15 free fermions in a floor plan of ten rectangles

· A B · ·
· C D E F
G H I J ·

The lettered columns are 1, 2, 1, 3 and 1 wide, and the rows, from the top, 2, 1 and 2 high. Spinless fermions fill the lowest 15 levels λₙ of the continuum −∇² in their union, which has hard walls. Bound each level and the total energy. How sharp is Yang's inequality?

Bounds are rounded outwards (lower ones down, upper ones up). Gaps and percentages come from the printed bounds.

With area 27, the Li–Yau bound on the sum is 2π×15²/27 ≥ 52.35. Cutting the region into rectangles, and freeing each side that isn't entirely wall, lowers every level. A rectangle's levels are π² times the sum of (half-waves/length)² along x and y:

piece | size | hard on | levels/π²
ABCD | 3×3 | left, top | (1/6)² + (1/6)² = 1/18; (1/6)² + (1/2)² = 5/18; (1/2)² + (1/6)² = 5/18; (1/2)² + (1/2)² = 1/2; (1/6)² + (5/6)² = 13/18; (5/6)² + (1/6)² = 13/18; too high: (1/2)² + (5/6)² = 17/18
E | 3×1 | top | 0 + (1/2)² = 1/4; (1/3)² + (1/2)² = 13/36; (2/3)² + (1/2)² = 25/36; too high: 1 + (1/2)² = 5/4
F | 1×1 | right, bottom, top | too high: (1/2)² + 1 = 5/4
GHIJ | 7×2 | left, right, bottom | (1/7)² + (1/4)² = 65/784; (2/7)² + (1/4)² = 113/784; (3/7)² + (1/4)² = 193/784; (4/7)² + (1/4)² = 305/784; (5/7)² + (1/4)² = 449/784; (1/7)² + (3/4)² = 457/784; (2/7)² + (3/4)² = 505/784; too high: (3/7)² + (3/4)² = 585/784

Hard partitions raise every level:

piece | size | levels/π²
ABCDHI | 3×5 | (1/3)² + (1/5)² = 34/225; (1/3)² + (2/5)² = 61/225; (1/3)² + (3/5)² = 106/225; (2/3)² + (1/5)² = 109/225; (2/3)² + (2/5)² = 136/225; (1/3)² + (4/5)² = 169/225; (2/3)² + (3/5)² = 181/225; 1 + (1/5)² = 26/25; (2/3)² + (4/5)² = 244/225; (1/3)² + 1 = 10/9; too high: 1 + (2/5)² = 29/25
EJ | 3×3 | (1/3)² + (1/3)² = 2/9; (1/3)² + (2/3)² = 5/9; (2/3)² + (1/3)² = 5/9; (2/3)² + (2/3)² = 8/9; (1/3)² + 1 = 10/9; 1 + (1/3)² = 10/9; too high: (2/3)² + 1 = 13/9
F | 1×1 | too high: 1 + 1 = 2
G | 1×2 | too high: 1 + (1/2)² = 5/4

Crouzeix–Raviart levels μₙ on triangles of diameter at most h give 1/λₙ ≤ 1/μₙ + (0.1893h)² (Liu). This proves λ₂₀ ≥ 11.8, which lets the Lehmann–Goerisch method turn 19 piecewise polynomial Ritz functions into lower bounds. Level by level, there are four lower bounds and two upper ones:

n | ≥ cut | ≥ enclosing 8×5 box | ≥ Liu | ≥ Lehmann | ≤ Ritz | ≤ partitioned
1 | 0.54 | 0.54 | 1.05 | 1.06408 | 1.06409 | 1.50
2 | 0.81 | 1.01 | 1.78 | 1.79574 | 1.79575 | 2.20
3 | 1.42 | 1.73 | 2.42 | 2.43889 | 2.43891 | 2.68
4 | 2.42 | 1.78 | 3.05 | 3.08410 | 3.08412 | 4.65
5 | 2.46 | 2.19 | 4.13 | 4.16811 | 4.16812 | 4.79
6 | 2.74 | 2.86 | 4.58 | 4.63198 | 4.63200 | 5.49
7 | 2.74 | 2.96 | 4.81 | 4.86366 | 4.86368 | 5.49
8 | 3.56 | 3.70 | 5.27 | 5.33604 | 5.33606 | 5.97
9 | 3.83 | 4.04 | 6.28 | 6.35689 | 6.35695 | 7.42
10 | 4.93 | 4.16 | 6.51 | 6.60634 | 6.60638 | 7.94
11 | 5.65 | 4.25 | 7.15 | 7.26076 | 7.26084 | 8.78
12 | 5.75 | 4.94 | 7.88 | 8.00173 | 8.00185 | 10.27
13 | 6.35 | 5.43 | 8.28 | 8.42820 | 8.42848 | 10.71
14 | 6.85 | 5.94 | 9.38 | 9.59053 | 9.59117 | 10.97
15 | 7.12 | 6.02 | 9.84 | 10.04740 | 10.04817 | 10.97

Below, bracketing sums the cut and partitioned columns, and the finer Liu row and the last row sum theirs. The other rows are separate runs. Rows with a polynomial degree use Lehmann–Goerisch and Ritz, on meshes that are plain or graded towards the re-entrant corners. Liu's totals are compared with the last upper bound.

method | size | total ≥ | total ≤ | gap/upper | time
bracketing | 4 and 4 pieces | 57.1 | 99.9 | 43% | –
Liu, h = 0.79 | 396 edges | 68.85 | – | 18% | 40 ms
Liu, h = 0.20 | 6624 edges | 82.41 | – | 1.5% | 0.9 s
degree 2 | 117 functions | no bound, as Ritz value 19 is 12.79 | 88.06 | – | 6 ms
degree 3 | 280 functions | 79.8 | 84.1 | 5.1% | 20 ms
degree 3, graded | 586 functions | 81.1 | 84.0 | 3.5% | 40 ms
degree 5, graded | 2556 functions | 83.6744 | 83.6766 | 0.0026% | 0.2 s

In the plane, Yang's second inequality limits each level to three times the mean of those before it. For n = 2 to 15, the Ritz values make that at most 3.20, 4.29, 5.30, 6.29, 7.54, 8.60, 9.45, 10.3, 11.3, 12.2, 13.0, 14.0, 14.8, 15.8. It comes closest at n = 5, where Lehmann's bound is 66% of the limit.